Two proposed lower bounds for masses 1, 1 and ∞ and charges −1, −3/4 and 5

In the 3D continuum (ħ = 1), three particles with masses 1, 1 and ∞ and charges −1, −3/4 and 5 have
H = p₁²/2 + p₂²/2 + 3/(4r₁₂) − 5/r₁₃ − 15/(4r₂₃).
E is the bottom of the spectrum, with particle 3 fixed, with no exchange symmetry imposed.
Test these claims.
(a) In exp(−5r₁₃ − 15r₂₃/4), H has a mean of −17.5305 and a variance of 2.857. The continuum starts at −25/2, so by Temple's inequality E ≥ −17.5305 − 2.857/(17.5305 − 25/2).
(b) The state exp(−5r₁₃ − 15r₂₃/4) minimizes the rest of H, and any change to it costs energy, so adding its repulsion gives E ≥ −625/32 + (3/4)·915/343.

Final and intermediate bounds are rounded outwards (lower ones down, upper ones up) unless marked otherwise, with their coefficients rounded in the safe direction and a claim's variance up. The gap comes from the printed bounds.

1. A trial state. Any state's mean energy bounds E from above. Put r₁₂ = x + y, r₁₃ = x + z, r₂₃ = y + z, with volume r₁₂r₁₃r₂₃ dx dy dz. For the weight exp(−αx − βy − γz), let Π = αβγ. In units of 1/Π³, the overlap (the integral of 1) is 2(α + β + γ)(αβ + αγ + βγ) − 4Π, and the integral of 1/r₁₂ is 2α²β² + (α + β + γ)Π. By parts, ψ = e^(−F) has ⟨p²⟩ = ⟨∇²F⟩/2. Take ψ = exp(r₁₂/2 − 7r₁₃ − 5r₂₃).
ψ² has (α, β, γ) = (13, 9, 24), Π = 2808 and overlap 2·46·645 − 4·2808 = 48108. 1/r₁₂ gives 2·117² + 129168 = 156546, 1/r₁₃ gives 2·312² + 129168 = 323856 and 1/r₂₃ gives 2·216² + 129168 = 222480.
Then p₁² gives −(1/2)·156546 + 7·323856 = 2188719 and p₂² gives −(1/2)·156546 + 5·222480 = 1034127. The kinetic energy is (1/2)·2188719 + (1/2)·1034127 = 1611423 and the net attraction is −(3/4)·156546 + 5·323856 + (15/4)·222480 = 4672341/2.
Multiplying the exponents by λ gives ⟨H⟩ ≤ 33.4960λ² − 48.5609λ. At λ ≈ 0.7249, E ≤ −48.5609²/(4·33.4960) ≤ −17.600.

2. A bound that holds. Without 3/(4r₁₂) the ground state is exp(−5r₁₃ − 15r₂₃/4), at −25/2 − 225/32 = −625/32, and the next level is 675/128 higher. The bare ground state has ⟨r₁₂⟩ = 3/10 + 3/(15/2) − (3·5² + 7·5·(15/4) + 3·(15/4)²)/(2·(35/4)³) = 353/686, so by Cauchy–Schwarz 3/(4r₁₂) is at least (3/4)/(353/686) times its projector. That lifts this one state and leaves the next level where it is.
E ≥ −625/32 + min((3/4)/(353/686), 675/128) ≥ −18.074.

3. The claims.
(a) comes to −18.098 (rounded up). That's true, as E ≥ −18.074, but the argument fails. Temple needs a lower bound on the second level, and the tail −3/r puts infinitely many levels below −25/2. Dropping the repulsion proves only that the second level is at least −1825/128.
(b) comes to −17.531 (rounded down), and is false: the trial state lies at least 0.069 below it. A small change costs only at second order, and lowers the repulsion at first order. First-order perturbation theory is an upper bound.

Result: −18.074 ≤ E ≤ −17.600. The gap is 2.7% of the trial state's total binding, 17.600.